Closed walks for free fermions on a graph of twelve sites and 18 bonds

Each site has one fermion mode, and the number of particles is free. Enclose the lowest eigenvalue E₀ of
  (a) H = (c₁†c₂ + c₁†c₃ − 2c₂†c₃ + c₂†c₄ + c₂†c₅ + c₃†c₄ + c₃†c₆ + c₅†c₇ + c₅†c₈ − 2c₅†c₉ + c₆†c₁₀ + c₆†c₁₁ − 2c₆†c₁₂ + c₇†c₉ + c₈†c₉ + c₉†c₁₂ + c₁₀†c₁₂ + c₁₁†c₁₂ + h.c.)
  (b) H = (−c₁†c₂ − c₁†c₃ − c₂†c₃ − c₂†c₄ − c₂†c₅ − c₃†c₄ − c₃†c₆ − c₅†c₇ − c₅†c₈ − c₅†c₉ − c₆†c₁₀ − c₆†c₁₁ − c₆†c₁₂ − c₇†c₉ − c₈†c₉ − c₉†c₁₂ − c₁₀†c₁₂ − c₁₁†c₁₂ + h.c.)
  (c) H = (−c₁†c₂ − c₁†c₃ − 2c₂†c₃ − c₂†c₄ − c₂†c₅ − c₃†c₄ − c₃†c₆ − c₅†c₇ − c₅†c₈ − 2c₅†c₉ − c₆†c₁₀ − c₆†c₁₁ − 2c₆†c₁₂ − c₇†c₉ − c₈†c₉ − c₉†c₁₂ − c₁₀†c₁₂ − c₁₁†c₁₂ + h.c.) + c₁†c₁ + c₄†c₄ + c₇†c₇ + c₈†c₈ + c₁₀†c₁₀ + c₁₁†c₁₁

Bounds, including intermediate ones, are rounded outwards (lower ones down, upper ones up). Percentages come from the rounded numbers as printed.

(a) Let T be the one-particle matrix. Filling its negative levels gives E₀ = (tr T − S)/2, with S = tr |T|. S is bounded through the traces of powers of T, which are sums over closed walks. Here tr T = 0. Applied to each site's unit vector, T, T² and T³ give
  site 1 (and 4, 7, 8, 10, 11, in another order): (0, 1, 1, 0, 0, 0, 0, 0, 0, 0, 0, 0), (2, −2, −2, 2, 1, 1, 0, 0, 0, 0, 0, 0), (−4, 9, 9, −4, −2, −2, 1, 1, −2, 1, 1, −2)
  site 2 (and 3, 5, 6, 9, 12): (1, 0, −2, 1, 1, 0, 0, 0, 0, 0, 0, 0), (−2, 7, 2, −2, 0, −2, 1, 1, −2, 0, 0, 0), (9, −8, −20, 9, 13, 2, −2, −2, 2, −2, −2, 2)
Their squared norms add up to tr T² = 6·2 + 6·7 = 54, tr T⁴ = 6·18 + 6·71 = 534 and tr T⁶ = 6·214 + 6·823 = 6222. By Hölder's inequality, √((tr T²)³/tr T⁴) ≤ S ≤ √(n tr T²) for n sites. That is √(54³/534) ≤ S ≤ √(12·54), or 17.1719 ≤ S ≤ 25.4559.

By the rows' sums of absolute values, every level has a size x between 0 and 5. Sum over the levels a polynomial that is nonnegative there, and whose only odd power is x:
  (x − 2)²(5 − x)(x + 9) = −x⁴ + 57x² − 196x + 180, so S ≤ (−534 + 57·54 + 180·12)/196 = 24
  (x² − 5x + 5)²(x² + 10x + 30) = x⁶ − 35x⁴ + 575x² − 1250x + 750, so S ≤ (6222 − 35·534 + 575·54 + 750·12)/1250 = 22.0656
  x(x − 3)²(5 − x)(11x² + 121x + 384) = −11x⁶ + 518x⁴ − 9531x² + 17280x, so S ≥ (11·6222 − 518·534 + 9531·54)/17280 = 17.7375
Finally, E₀ = −S/2.

Hence −11.0328 ≤ E₀ ≤ −8.8687, a gap of 24% of the upper bound's depth below the spectrum's mean (at 0). Numerically (uncertified) E₀ ≈ −9.9647, so the upper bound has 51% of the slack.

(b) Here tr T = 0. Applied to each site's unit vector, T, T² and T³ give
  site 1 (and 4, 7, 8, 10, 11): (0, −1, −1, 0, 0, 0, 0, 0, 0, 0, 0, 0), (2, 1, 1, 2, 1, 1, 0, 0, 0, 0, 0, 0), (−2, −6, −6, −2, −1, −1, −1, −1, −1, −1, −1, −1)
  site 2 (and 3, 5, 6, 9, 12): (−1, 0, −1, −1, −1, 0, 0, 0, 0, 0, 0, 0), (1, 4, 2, 1, 0, 1, 1, 1, 1, 0, 0, 0), (−6, −4, −7, −6, −7, −2, −1, −1, −2, −1, −1, −2)
So tr T² = 6·2 + 6·4 = 36, tr T⁴ = 6·12 + 6·26 = 228 and tr T⁶ = 6·88 + 6·202 = 1740. By Hölder's inequality, √(36³/228) ≤ S ≤ √(12·36), or 14.3049 ≤ S ≤ 20.7847.

Now x ≤ 4:
  (2x − 3)²(4 − x)(x + 7) = −4x⁴ + 139x² − 363x + 252, so S ≤ (−4·228 + 139·36 + 252·12)/363 = 2372/121 ≤ 19.6034
  (x² − 4x + 3)²(x² + 8x + 19) = x⁶ − 23x⁴ + 235x² − 384x + 171, so S ≤ (1740 − 23·228 + 235·36 + 171·12)/384 = 73/4 = 18.25
  x(2x − 5)²(4 − x)(36x² + 324x + 845) = −144x⁶ + 4504x⁴ − 56325x² + 84500x, so S ≥ (144·1740 − 4504·228 + 56325·36)/84500 ≥ 14.8088
Finally, E₀ = −S/2.

Hence −9.125 ≤ E₀ ≤ −7.4044, a gap of 23% of the upper bound's depth below the spectrum's mean (at 0). Numerically E₀ ≈ −8.0645, so the lower bound has 62% of the slack.

(c) Here tr T = 6. Applied to each site's unit vector, T, T² and T³ give
  site 1 (and 4, 7, 8, 10, 11): (1, −1, −1, 0, 0, 0, 0, 0, 0, 0, 0, 0), (3, 1, 1, 2, 1, 1, 0, 0, 0, 0, 0, 0), (1, −8, −8, 0, −1, −1, −1, −1, −2, −1, −1, −2)
  site 2 (and 3, 5, 6, 9, 12): (−1, 0, −2, −1, −1, 0, 0, 0, 0, 0, 0, 0), (1, 7, 2, 1, 0, 2, 1, 1, 2, 0, 0, 0), (−8, −6, −18, −8, −13, −2, −1, −1, −2, −2, −2, −6)
So tr T² = 6·3 + 6·7 = 60, tr T⁴ = 6·17 + 6·65 = 492 and tr T⁶ = 6·143 + 6·711 = 5124. By Hölder's inequality, √(60³/492) ≤ S ≤ √(12·60), or 20.9529 ≤ S ≤ 26.8329.

Now x ≤ 5:
  (x − 2)²(5 − x)(x + 9) = −x⁴ + 57x² − 196x + 180, so S ≤ (−492 + 57·60 + 180·12)/196 = 1272/49 ≤ 25.9592
  (x² − 5x + 5)²(x² + 10x + 30) = x⁶ − 35x⁴ + 575x² − 1250x + 750, so S ≤ (5124 − 35·492 + 575·60 + 750·12)/1250 = 25.1232
  x(2x − 5)²(5 − x)(8x² + 80x + 225) = −32x⁶ + 1300x⁴ − 18125x² + 28125x, so S ≥ (32·5124 − 1300·492 + 18125·60)/28125 ≥ 21.7553
Finally, E₀ = (6 − S)/2.

Hence −9.5616 ≤ E₀ ≤ −7.8776, a gap of 15% of the upper bound's depth below the spectrum's mean (at 3). Numerically E₀ ≈ −9.3181, so the upper bound has 86% of the slack.